Is there a complete gap above band 1 of a hexagonal lattice with plane group p3m1?

An atom in the infinite continuum has H = −∇² + V with

V = 0.5 [sin x − sin y − sin(x − y)] − 0.1 [cos 2x + cos 2y + cos(2x − 2y)].

The coordinates are the phases bᵢ·r of the cell's reciprocal basis, so ∇² = ∂x² + ∂x∂y + ∂y², with energies in units of ħ²b₁²/2m. Reciprocal vectors G = (h, j) have integer entries, and |G|² = h² + hj + j². Bound Δ = min E₂(k) − max E₁(k), over the whole Brillouin zone of the primitive cell.

Bounds are rounded outwards (lower ones down, upper ones up), and squared distances are rounded up. Percentages and bounds on Δ come from the printed numbers, unless marked “before rounding” or “by slope”.

Term by term V ≥ −(0.5×3 + 0.1×3) = −1.8, and subdividing the cell proves V ≥ v = −1.15. Treated as separate oscillators (uncertified), the wells give Δ ≈ 0.84.

well at (in units of π) | per primitive cell | V | curvatures κ | quanta √(2κ) | lowest level
(4/3, 2/3) | 1 | −1.15 | 0.350, 0.350 | 0.837, 0.837 | −0.31
(0, 0) | 1 | −0.30 | 0.600, 0.600 | 1.10, 1.10 | 0.80

Symmetry and time reversal leave 1/12 of the zone, a triangle with corners Γ = (0, 0), M = (1/2, 0) and K = (1/3, 1/3), where |k|² ≤ 1/3. Plane waves up to a cutoff give upper bounds. On the rest H(k) ≥ d(G) = (|G| − |k|max)² − 1.15. If every d exceeds 0.7, subtracting Σ V|G⟩⟨G|V/(d − 0.7) over them (Schur) gives a lower matrix, whose levels below 0.7 are lower bounds at every k. Where a coarse search puts the edges, the two matrices give:

G² up to | waves | least d | E₁ at K | E₂ at M
3 | 13 | (√4 − 0.577)² − 1.15 ≈ 0.9 | [−0.836, −0.250] | [−0.009, 0.287]
4 | 19 | (√7 − 0.577)² − 1.15 ≈ 3.1 | [−0.2697, −0.2679] | [0.2595, 0.2625]
13 | 55 | (√16 − 0.577)² − 1.15 ≈ 10.6 | [−0.268783, −0.268779] | [0.260899, 0.260903]

With 55 waves, the symmetry points and corners show that Δ ≤ 0.261 + 0.269 = 0.53:

k | levels for V = 0 | E₁ | E₂
Γ | 0, 1 (×6) | [−0.335, −0.334] | [0.645, 0.646]
M | 1/4 (×2) | [−0.278, −0.277] | [0.260, 0.261]
K | 1/3 (×3) | [−0.269, −0.268] | [0.265, 0.266]

In between, use that H(k) − |k|² is affine in k. Cut the domain into six cells and freeze the lowest state of each centre. Its energy is at least E₁ and convex in k, so the corners prove E₁ ≤ −0.236:

corners | top Ritz value there
Γ, (1/4, 0), (1/6, 1/6) | −0.316, −0.302, −0.289
(1/6, 1/6), (1/3, 1/12), (1/4, 1/4) | −0.293, −0.280, −0.269
(1/4, 0), M, (1/6, 1/6) | −0.299, −0.236, −0.288
(1/4, 1/4), (1/3, 1/12), K | −0.274, −0.268, −0.246
(1/3, 1/12), (5/12, 1/6), K | −0.265, −0.270, −0.249
(1/3, 1/12), M, (5/12, 1/6) | −0.274, −0.270, −0.265

For E₂, cut the domain afresh, and in each cell add to the lower matrix a large multiple of the projector on the centre's lowest state. That has rank one, so the least eigenvalue μ is still at most E₂. For any point c, μ − |k − c|² is concave in k, so its least value at the corners bounds the whole cell. With rounded entries this gives E₂ ≥ 0.239:

corners | μ there | c | squared distance to c | least difference
Γ, (1/4, 0), (1/6, 1/6) | 0.643, 0.378, 0.348 | (1/6, 1/6) | 0.084, 0.021, 0 | 0.348
(1/6, 1/6), (1/3, 1/12), K | 0.341, 0.292, 0.243 | (0.33, 0.31) | 0.071, 0.051, 0.001 | 0.241
(1/4, 0), (1/3, 1/12), (1/6, 1/6) | 0.381, 0.286, 0.356 | (1/3, 1/12) | 0.021, 0, 0.021 | 0.286
(1/4, 0), M, (1/3, 1/12) | 0.366, 0.239, 0.293 | M | 0.063, 0, 0.021 | 0.239
(1/3, 1/12), (5/12, 1/6), K | 0.281, 0.262, 0.255 | (0.33, 0.26) | 0.031, 0.009, 0.006 | 0.249
(1/3, 1/12), M, (5/12, 1/6) | 0.283, 0.258, 0.261 | (0.46, 0.07) | 0.015, 0.004, 0.008 | 0.253

Conversely, E₁ ≥ −0.2687828 at K and E₂ ≤ 0.2609030 at M, so Δ ≤ 0.5296858. The slack is the distance to that, as a share of its size. Now bisect the worst cell repeatedly, each half keeping its parent's bound if that is better. Here the corner values and distances aren't rounded. For comparison, the last column uses only that √(E + 1.15) has slope at most 1 in k, with at least as many cells.

cells | max E₁ ≤ | min E₂ ≥ | Δ ≥ | slack | time | Δ ≥, by slope
1 + 1 | −0.188 | 0.202 | 0.390 | 26% | 8 ms | −0.878
6 + 6 | −0.236 | 0.239 | 0.475 | 10% | 65 ms | −0.131
24 + 24 | −0.2681 | 0.2605 | 0.5286 | 0.20% | 0.3 s | 0.257
100 + 100 | −0.2687799 | 0.2608992 | 0.5296791 | 0.0013% | 1.1 s | 0.415

So 0.5296791 ≤ Δ ≤ 0.5296858, and the gap is complete. Before rounding, the cutoff's uncertainty in the two levels behind the upper bound makes up nearly all of this interval. Discarding the cells whose bounds rule them out puts the maximum within 0.0082 of K and the minimum within 0.0091 of M, up to symmetry, so the gap is indirect. The oscillator estimate is about 1.6 times the gap.

The same proof at other depths gives:

V scaled by | max E₁ | min E₂ | Δ
0.25 | [0.211, 0.212] | [0.290, 0.291] | [0.078, 0.080]
0.5 | [0.067, 0.068] | [0.298, 0.299] | [0.230, 0.232]
0.75 | [−0.094, −0.093] | [0.286, 0.287] | [0.379, 0.381]
1 | [−0.2687828, −0.2687799] | [0.2608992, 0.2609030] | [0.5296791, 0.5296858]